Density-matrix bounds for NCl⁺ as its bond stretches, (11e, 8o)

The bond length is set to r = 1.3, 1.5, 1.8, 2.2, 2.5, 3 and 3.7 Å. At each point H is the Coulomb Hamiltonian of 11 electrons in the 8 natural orbitals of a ²B₂ CASSCF/cc-pVDZ solution, with 6 inner orbitals (4 a₁, 1 b₁, 1 b₂) kept full. This finite model is defined by its integrals in double precision, and its lower bounds say nothing about the continuum.

Orbitals at 1.5 Å (C2v labels; main atomic weights):
1 (a₁): Cl 3sσ
2 (a₁): mainly s (σ); N 2s 81%, Cl 3p 12%
3 (b₂): π; Cl 3p 79%, N 2p 20%
4 (a₁): σ; N 2p 53%, Cl 3p 42%
5 (b₁): π; Cl 3p 69%, N 2p 30%
6 (b₂): π*; N 2p 79%, Cl 3p 20%
7 (b₁): π*; N 2p 68%, Cl 3p 30%
8 (a₁): σ*; Cl 3p 40%, N 2p 37%

E(r) is H's lowest doublet eigenvalue, in millihartree (mEh) from −513.444 hartree. The correlation energy will mean its depth below Φ, the high-spin determinant of these orbitals with most weight in that state. How do the lower bounds hold up along this path, and what do they prove about its shape?

Energy bounds are rounded outwards (lower ones down, upper ones up). The gaps and percentages that follow come from the printed numbers.

⟨H⟩ is linear in the one- and two-electron density matrices (the moments), so its minimum under conditions that every state obeys is a lower bound, here certified in interval arithmetic. The minimizing moments are called the optimum. With annihilators a, occupations n = a†a and their total N, ⟨B†B⟩ ≥ 0 for any linear combination B of monomials aa (D), a†a† (Q) or a†a (G). For aaa (T1) or a†aa (T2), the three-electron terms cancel in ⟨B†B + BB†⟩ ≥ 0. With S_z = S = 1/2, the sum rules are ⟨X(N↑ − 6)⟩ = ⟨X(N↓ − 5)⟩ = ⟨XS₊⟩ = 0 for X = 1 or a†a.

Full CI gives the trial state Ψ (²B₂), which is numerically exact, so the gaps below are the lower bounds' own slack.
r | natural occupations | weight of Φ | correlation energy | E ≤
1.3 Å | 2.00 1.99 1.98 1.98 1.95 1.02 0.07 0.02 | 0.95 | 85.9 | −32.570
1.5 Å | 2.00 1.99 1.98 1.96 1.92 1.02 0.10 0.04 | 0.92 | 107 | −107.300
1.8 Å | 2.00 1.98 1.97 1.91 1.81 1.03 0.21 0.09 | 0.83 | 149 | −82.216
2.2 Å | 2.00 1.99 1.99 1.81 1.42 1.01 0.58 0.20 | 0.55 | 233 | −29.91
2.5 Å | 2.00 2.00 1.99 1.68 1.20 1.00 0.80 0.33 | 0.38 | 295 | −7.00
3 Å | 2.00 2.00 2.00 1.36 1.06 1.00 0.94 0.65 | 0.23 | 404 | 13.5
3.7 Å | 2.00 2.00 2.00 1.11 1.01 1.00 0.99 0.89 | 0.15 | 519 | 21.3
At 2.2 Å, 2.5 Å, 3 Å and 3.7 Å, Φ is a poor reference. It may lie well above the Hartree–Fock determinant, which would make the relative gaps there look smaller.

Lower bounds, with each gap as a share of the correlation energy:
r | DQ | DQG | DQG+T1 | DQG+T1+T2
1.3 Å | −332 (349%) | −39.07 (7.6%) | −37.67 (5.9%) | −32.843 (0.32%)
1.5 Å | −523 (389%) | −115.85 (8.0%) | −114.12 (6.4%) | −107.905 (0.57%)
1.8 Å | −689 (407%) | −96.05 (9.3%) | −93.52 (7.6%) | −84.217 (1.3%)
2.2 Å | −865 (358%) | −52.7 (9.8%) | −49.11 (8.2%) | −35.85 (2.5%)
2.5 Å | −975 (328%) | −32.7 (8.7%) | −28.6 (7.3%) | −17.53 (3.6%)
3 Å | −1085 (272%) | −16.3 (7.4%) | −13.2 (6.6%) | −8.3 (5.4%)
3.7 Å | −1174 (230%) | −15.3 (7.1%) | −12.6 (6.5%) | −9.8 (6.0%)
mean seconds | 0.5 | 0.8 | 1.4 | 9.6

Next is the DQG optimum, uncertified. An eigenvalue is the least value of a condition's mean square over B with coefficients of norm 1 (– if above −10⁻⁵). At 1.8 Å, 2.2 Å, 2.5 Å, 3 Å and 3.7 Å another doublet is so close that the optimum may resemble a mixture of states.
r | DQG gap | largest difference from Ψ's occupations | T1 eigenvalue | T2 eigenvalue | gap closed by T1
1.3 Å | 6.50 | 0.012 | −0.0044 | −0.0066 | 22%
1.5 Å | 8.55 | 0.030 | −0.0064 | −0.0099 | 20%
1.8 Å | 13.834 | 0.094 | −0.012 | −0.017 | 18%
2.2 Å | 22.79 | 0.19 | −0.019 | −0.031 | 16%
2.5 Å | 25.7 | 0.24 | −0.028 | −0.055 | 16%
3 Å | 29.8 | 0.15 | −0.059 | −0.10 | 10%
3.7 Å | 36.6 | 0.098 | −0.052 | −0.094 | 7.4%

At 1.5 Å, Ψ has the leading weights |22222100⟩ 0.918, |22220120⟩ 0.021, |22211111⟩ 0.015 (digits are occupations of that point's natural orbitals, in order). The DQG optimum violates T1, for example on orbitals 2 [mainly s (σ)], 5 [π] and 7 [π*]. Take B₁ = a₅↓a₂↓a₂↑ and B₂ = a₇↓a₇↑a₅↓ (braces are anticommutators).
rounded mean of | Ψ | DQG
{B₁†, B₁} = n₂↑n₂↓n₅↓ + (1−n₂↑)(1−n₂↓)(1−n₅↓) = 1 − n₂↑ − n₂↓ − n₅↓ + n₂↑n₂↓ + n₂↑n₅↓ + n₂↓n₅↓ | 0.951 | 0.952
{B₂†, B₂} = n₅↓n₇↑n₇↓ + (1−n₅↓)(1−n₇↑)(1−n₇↓) | 0.008 | 0.002
{B₁†, B₂} = [n₅↓ + (1−n₅↓)]a†₂↑a†₂↓a₇↓a₇↑ = a†₂↑a†₂↓a₇↓a₇↑ | −0.068 | −0.076
In the last column the cross term's size exceeds the Cauchy–Schwarz limit √(0.952×0.002) = 0.044. For B = B₁ + 9B₂, ⟨B†B + BB†⟩ = 0.952 + 81×0.002 − 18×0.076 = −0.254, against 0.375 in Ψ. Alone, this 2×2 block gives E ≥ −115.77, closing 0.9% of the gap.

That optimum also violates T2, for example on orbitals 5 [π] and 6, 7 [π*]. For B = a†₆↑a₇↓a₅↓, {B†, B} = n₅↓(1−n₆↑)n₇↓ + (1−n₅↓)n₆↑(1−n₇↓) = n₆↑ − n₅↓n₆↑ + n₅↓n₇↓ − n₆↑n₇↓ has the mean 0.002 in Ψ, but −0.003 in that optimum. Alone, this inequality gives E ≥ −115.79, closing 0.7% of the gap.

At 3.7 Å, where the DQG gap is largest in mEh, Ψ has the leading weights |22211111⟩ 0.164, |22222100⟩ 0.150, |22220120⟩ 0.144. The DQG optimum violates T1, for example on orbitals 5 [π], 6 [N 2pπ] and 7 [π*]. Take B₁ = a₆↓a₆↑a₅↑ and B₂ = a₇↑a₆↓a₆↑.
rounded mean of | Ψ | DQG
{B₁†, B₁} = n₅↑n₆↑n₆↓ + (1−n₅↑)(1−n₆↑)(1−n₆↓) = 1 − n₅↑ − n₆↑ − n₆↓ + n₅↑n₆↑ + n₅↑n₆↓ + n₆↑n₆↓ | 0.000 | 0.032
{B₂†, B₂} = n₆↑n₆↓n₇↑ + (1−n₆↑)(1−n₆↓)(1−n₇↑) | 0.000 | 0.022
{B₁†, B₂} = [n₆↑n₆↓ − (1−n₆↑)(1−n₆↓)]a†₅↑a₇↑ = −(1 − n₆↑ − n₆↓)a†₅↑a₇↑ | 0.000 | 0.055
In the last column the cross term's size exceeds the Cauchy–Schwarz limit √(0.032×0.022) = 0.027. For B = B₁ − B₂, ⟨B†B + BB†⟩ = 0.032 + 0.022 − 2×0.055 = −0.056, against 0.000 in Ψ. Alone, this 2×2 block gains next to nothing.

That optimum also violates T2, for example on orbitals 5 [π], 6 [N 2pπ] and 7 [π*]. Take B₁ = a†₅↓a₇↑a₆↑, B₂ = a†₇↓a₆↑a₅↑ and B₃ = a†₇↓a₇↑a₆↑.
rounded mean of | Ψ | DQG
{B₁†, B₁} = (1−n₅↓)n₆↑n₇↑ + n₅↓(1−n₆↑)(1−n₇↑) = n₅↓ − n₅↓n₆↑ − n₅↓n₇↑ + n₆↑n₇↑ | 0.384 | 0.333
{B₂†, B₂} = n₅↑n₆↑(1−n₇↓) + (1−n₅↑)(1−n₆↑)n₇↓ | 0.393 | 0.296
{B₃†, B₃} = n₆↑n₇↑(1−n₇↓) + (1−n₆↑)(1−n₇↑)n₇↓ | 0.110 | 0.054
{B₁†, B₂} = [n₆↑ + (1−n₆↑)]a†₇↑a†₇↓a₅↓a₅↑ = a†₇↑a†₇↓a₅↓a₅↑ | −0.334 | −0.266
{B₁†, B₃} = −[n₆↑n₇↑ − (1−n₆↑)(1−n₇↑)]a†₇↓a₅↓ = (1 − n₆↑ − n₇↑)a†₇↓a₅↓ | −0.110 | −0.127
{B₂†, B₃} = −[n₆↑(1−n₇↓) − (1−n₆↑)n₇↓]a†₅↑a₇↑ = −(n₆↑ − n₇↓)a†₅↑a₇↑ | 0.113 | 0.026
For B = B₁ + B₂ + B₃, the last column gives ⟨B†B + BB†⟩ = 0.333 + 0.296 + 0.054 − 2×0.266 − 2×0.127 + 2×0.026 = −0.051, against 0.225 in Ψ. Alone, this 3×3 block gains next to nothing.

One point's lower bound and another's upper bound enclose E(3.7 Å) − E(1.5 Å), which the trial energies put at 128.6.
conditions | at least | at most | width over that
DQG | −15.3 − (−107.300) = 92 | 21.3 − (−115.85) = 137.15 | 35%
DQG+T1 | −12.6 − (−107.300) = 94.7 | 21.3 − (−114.12) = 135.42 | 32%
DQG+T1+T2 | −9.8 − (−107.300) = 97.5 | 21.3 − (−107.905) = 129.205 | 25%
DQG proves that 1.5 Å is the lowest of these points in this orbital space, whereas DQ cannot rule out 1.3 Å, 1.8 Å, 2.2 Å, 2.5 Å, 3 Å or 3.7 Å.